Three Coulomb attractions of strengths 2, 3 and 2 between masses 1, 12 and 12

In the 3D continuum (ħ = 1), three particles with masses 1, 12 and 12 have
H = p₁²/2 + p₂²/24 + p₃²/24 − 2/r₁₂ − 3/r₁₃ − 2/r₂₃.
E is the bottom of the spectrum at zero total momentum, with no exchange symmetry imposed.

Final and intermediate bounds are rounded outwards (lower ones down, upper ones up), with their coefficients rounded in the safe direction and the minima after the result to the nearest. Gaps come from the printed bounds.

1. Pairs. If the momentum k is conjugate to a separation r, then ak² − g/r is a hydrogen atom, so at least −g²/(4a). A sum of such terms is at least the sum of their minima. If each particle splits its kinetic energy equally among its pairs, they get a = 13/48, 13/48, 1/24, and E ≥ −(4/(13/48) + 9/(13/48) + 4/(1/24))/4 = −36.

2. Pairs at zero total momentum. Each of these momenta is conjugate to its pair's separation, and is squared using p₁ + p₂ + p₃ = 0:
k₁₂ = 0.93p₁ − 0.07p₂, k₁₂² = 0.93p₁² + 0.07p₂² − 0.0651p₃²
k₁₃ = 0.94p₁ − 0.06p₃, k₁₃² = 0.94p₁² − 0.0564p₂² + 0.06p₃²
k₂₃ = 0.55p₂ − 0.45p₃, k₂₃² = −0.2475p₁² + 0.55p₂² + 0.45p₃²
The kinetic energy is at least 0.225k₁₂² + 0.33k₁₃² + 0.0809k₂₃², term by term:
p₁²: 0.93·0.225 + 0.94·0.33 − 0.2475·0.0809 ≤ 1/2
p₂²: 0.07·0.225 − 0.0564·0.33 + 0.55·0.0809 ≤ 1/24
p₃²: −0.0651·0.225 + 0.06·0.33 + 0.45·0.0809 ≤ 1/24
So E ≥ −(4/0.225 + 9/0.33 + 4/0.0809)/4 ≥ −23.63.

3. Local energy. The positive ψ = exp(−24r₁₂/13 − 36r₁₃/13 − 12r₂₃) cancels every 1/r, and by Barta's inequality E is at least the least value of
Hψ/ψ = −24/13 − 54/13 − 12 − (864/169)·cos θ₁ − (24/13)·cos θ₂ − (36/13)·cos θ₃,
where θᵢ is the triangle's angle at i. With unit vectors eᵢ along the opposite sides, taken round the triangle, Σ wᵢ cos θᵢ = w₁w₂w₃(Σ 1/wᵢ² − |Σ eᵢ/wᵢ|²)/2. Dropping the square leaves ((864/169)·(36/13)/(24/13) + (864/169)·(24/13)/(36/13) + (36/13)·(24/13)/(864/169))/2 = 157/26. So E ≥ −24.04.

4. A trial state. Any state's mean energy bounds E from above. Put r₁₂ = x + y, r₁₃ = x + z, r₂₃ = y + z, with volume r₁₂r₁₃r₂₃ dx dy dz. For the weight exp(−αx − βy − γz), let Π = αβγ. In units of 1/Π³, the overlap (the integral of 1) is 2(α + β + γ)(αβ + αγ + βγ) − 4Π, and the integral of 1/r₁₂ is 2α²β² + (α + β + γ)Π. By parts, ψ = e^(−F) has ⟨p²⟩ = ⟨∇²F⟩/2. Take ψ = exp(−r₁₂ − 3r₁₃/2 − 13r₂₃/2).
ψ² has (α, β, γ) = (5, 15, 16), Π = 1200 and overlap 2·36·395 − 4·1200 = 23640. 1/r₁₂ gives 2·75² + 43200 = 54450, 1/r₁₃ gives 2·80² + 43200 = 56000 and 1/r₂₃ gives 2·240² + 43200 = 158400.
Then p₁² gives 54450 + (3/2)·56000 = 138450, p₂² gives 54450 + (13/2)·158400 = 1084050 and p₃² gives (3/2)·56000 + (13/2)·158400 = 1113600. The kinetic energy is (1/2)·138450 + (1/24)·1084050 + (1/24)·1113600 = 643175/4 and the net attraction is 2·54450 + 3·56000 + 2·158400 = 593700.
Multiplying the exponents by λ gives ⟨H⟩ ≤ 6.8018λ² − 25.114λ. At λ ≈ 1.846, E ≤ −25.114²/(4·6.8018) ≤ −23.18.

Result: −23.63 ≤ E ≤ −23.18. Relative to the trial state's total binding, 23.18, the gaps are 55.3% (equal shares), 1.9% (tuned shares) and 3.7% (local energy). A large basis gives −23.20 (uncertified), 0.43 above the lower bound and 0.02 below the upper.

In the trial state at λ = 1.846, ⟨p₁²⟩ ≈ 19.958, ⟨p₂²⟩ ≈ 156.27 and ⟨p₃²⟩ ≈ 160.53. The pair terms of step 2 then average:
12: 0.225·19.049 − 2·4.2519 ≈ −4.22, against the minimum −4.44
13: 0.33·19.579 − 3·4.3729 ≈ −6.66, against the minimum −6.82
23: 0.0809·153.25 − 2·12.369 ≈ −12.34, against the minimum −12.36

Second case. Three particles with masses 1, 12 and 12 have
H = p₁²/2 + p₂²/24 + p₃²/24 − 3/r₁₂ − 4/r₁₃ − 4/r₂₃.

1. Pairs. If each particle splits its kinetic energy equally among its pairs, they get a = 13/48, 13/48, 1/24, and E ≥ −(9/(13/48) + 16/(13/48) + 16/(1/24))/4 = −1548/13 ≥ −119.08.

2. Pairs at zero total momentum.
k₁₂ = 0.96p₁ − p₂/25, k₁₂² = 0.96p₁² + p₂²/25 − 0.0384p₃²
k₁₃ = 0.97p₁ − 0.03p₃, k₁₃² = 0.97p₁² − 0.0291p₂² + 0.03p₃²
k₂₃ = p₂/2 − p₃/2, k₂₃² = −p₁²/4 + p₂²/2 + p₃²/2
The kinetic energy is at least 0.232k₁₂² + 0.307k₁₃² + 0.0826k₂₃², term by term:
p₁²: 0.96·0.232 + 0.97·0.307 − (1/4)·0.0826 ≤ 1/2
p₂²: 0.04·0.232 − 0.0291·0.307 + (1/2)·0.0826 ≤ 1/24
p₃²: −0.0384·0.232 + 0.03·0.307 + (1/2)·0.0826 ≤ 1/24
So E ≥ −(9/0.232 + 16/0.307 + 16/0.0826)/4 ≥ −71.16.

3. Local energy. The positive ψ = exp(−36r₁₂/13 − 48r₁₃/13 − 24r₂₃) cancels every 1/r, and by Barta's inequality E is at least the least value of
Hψ/ψ = −54/13 − 96/13 − 48 − (1728/169)·cos θ₁ − (72/13)·cos θ₂ − (96/13)·cos θ₃,
where θᵢ is the triangle's angle at i. Dropping the square leaves ((1728/169)·(96/13)/(72/13) + (1728/169)·(72/13)/(96/13) + (96/13)·(72/13)/(1728/169))/2 = 2138/169. So E ≥ −72.19.

4. A trial state. Take ψ = exp(−r₁₂/2 − r₁₃/2 − 7r₂₃/2).
ψ² has (α, β, γ) = (2, 8, 8), Π = 128 and overlap 2·18·96 − 4·128 = 2944. 1/r₁₂ gives 2·16² + 2304 = 2816, 1/r₁₃ gives 2·16² + 2304 = 2816 and 1/r₂₃ gives 2·64² + 2304 = 10496.
Then p₁² gives (1/2)·2816 + (1/2)·2816 = 2816, p₂² gives (1/2)·2816 + (7/2)·10496 = 38144 and p₃² gives (1/2)·2816 + (7/2)·10496 = 38144. The kinetic energy is (1/2)·2816 + (1/24)·38144 + (1/24)·38144 = 13760/3 and the net attraction is 3·2816 + 4·2816 + 4·10496 = 61696.
Multiplying the exponents by λ gives ⟨H⟩ ≤ 1.5580λ² − 20.956λ. At λ ≈ 6.725, E ≤ −20.956²/(4·1.5580) ≤ −70.46.

Result: −71.16 ≤ E ≤ −70.46. Relative to the trial state's total binding, 70.46, the gaps are 69.0% (equal shares), 0.99% (tuned shares) and 2.5% (local energy). A large basis gives −70.53 (uncertified).

Since ⟨k²⟩ ≥ ⟨1/r⟩², step 2 also shows that the true ground state has Σ a(⟨1/r⟩ − g/(2a))² ≤ 71.16 − 70.46 = 0.7. Hence
⟨1/r₁₂⟩ lies within √(0.7/0.232) of 3/(2·0.232), so between 4.72 and 8.21; the trial state has 6.43.
⟨1/r₁₃⟩ lies within √(0.7/0.307) of 4/(2·0.307), so between 5.00 and 8.03; the trial state has 6.43.
⟨1/r₂₃⟩ lies within √(0.7/0.0826) of 4/(2·0.0826), so between 21.3 and 27.2; the trial state has 24.0.

Third case. Three particles with masses 1, 12 and 12 have
H = p₁²/2 + p₂²/24 + p₃²/24 − 6/r₁₂ − 6/r₁₃ − 1/r₂₃.

1. Pairs. If each particle splits its kinetic energy equally among its pairs, they get a = 13/48, 13/48, 1/24, and E ≥ −(2·36/(13/48) + 1/(1/24))/4 = −942/13 ≥ −72.47.

2. Pairs at zero total momentum.
k₁₂ = 3p₁/4 − p₂/4, k₁₂² = 3p₁²/4 + p₂²/4 − 3p₃²/16
k₁₃ = 3p₁/4 − p₃/4, k₁₃² = 3p₁²/4 − 3p₂²/16 + p₃²/4
k₂₃ = p₂/2 − p₃/2, k₂₃² = −p₁²/4 + p₂²/2 + p₃²/2
The kinetic energy is at least 50k₁₂²/147 + 50k₁₃²/147 + 2k₂₃²/49, term by term:
p₁²: (3/4)(50/147) + (3/4)(50/147) − (1/4)(2/49) = 1/2
p₂²: (1/4)(50/147) − (3/16)(50/147) + (1/2)(2/49) = 1/24
p₃²: −(3/16)(50/147) + (1/4)(50/147) + (1/2)(2/49) = 1/24
So E ≥ −(2·36/(50/147) + 1/(2/49))/4 ≥ −59.05.

3. Local energy. The positive ψ = exp(−72r₁₂/13 − 72r₁₃/13 − 6r₂₃) cancels every 1/r, and by Barta's inequality E is at least the least value of
Hψ/ψ = −216/13 − 216/13 − 3 − (5184/169)·cos θ₁ − (36/13)·cos θ₂ − (36/13)·cos θ₃,
where θᵢ is the triangle's angle at i. Dropping the square leaves ((5184/169)·(36/13)/(36/13) + (5184/169)·(36/13)/(36/13) + (36/13)·(36/13)/(5184/169))/2 = 41641/1352. So E ≥ −67.04.

4. A trial state. Take ψ = exp(−r₁₂/2 − r₁₃/2 − r₂₃).
ψ² has (α, β, γ) = (2, 3, 3), Π = 18 and overlap 2·8·21 − 4·18 = 264. 1/r₁₂ gives 2·6² + 144 = 216, 1/r₁₃ gives 2·6² + 144 = 216 and 1/r₂₃ gives 2·9² + 144 = 306.
Then p₁² gives (1/2)·216 + (1/2)·216 = 216, p₂² gives (1/2)·216 + 306 = 414 and p₃² gives (1/2)·216 + 306 = 414. The kinetic energy is (1/2)·216 + (1/24)·414 + (1/24)·414 = 285/2 and the net attraction is 6·216 + 6·216 + 306 = 2898.
Multiplying the exponents by λ gives ⟨H⟩ ≤ 0.53978λ² − 10.977λ. At λ ≈ 10.17, E ≤ −10.977²/(4·0.53978) ≤ −55.80.

Result: −59.05 ≤ E ≤ −55.80. Relative to the trial state's total binding, 55.80, the gaps are 29.9% (equal shares), 5.8% (tuned shares) and 20.1% (local energy). A large basis gives −56.30 (uncertified).

Since ⟨k²⟩ ≥ ⟨1/r⟩², step 2 also shows that the true ground state has Σ a(⟨1/r⟩ − g/(2a))² ≤ 59.05 − 55.80 = 3.25. Hence
⟨1/r₁₂⟩ lies within √(3.25/(50/147)) of 6/(2·(50/147)), so between 5.72 and 11.92; the trial state has 8.32.
⟨1/r₁₃⟩ lies within √(3.25/(50/147)) of 6/(2·(50/147)), so between 5.72 and 11.92; the trial state has 8.32.
⟨1/r₂₃⟩ lies within √(3.25/(2/49)) of 1/(2·(2/49)), so between 3.3 and 21.2; the trial state has 11.8.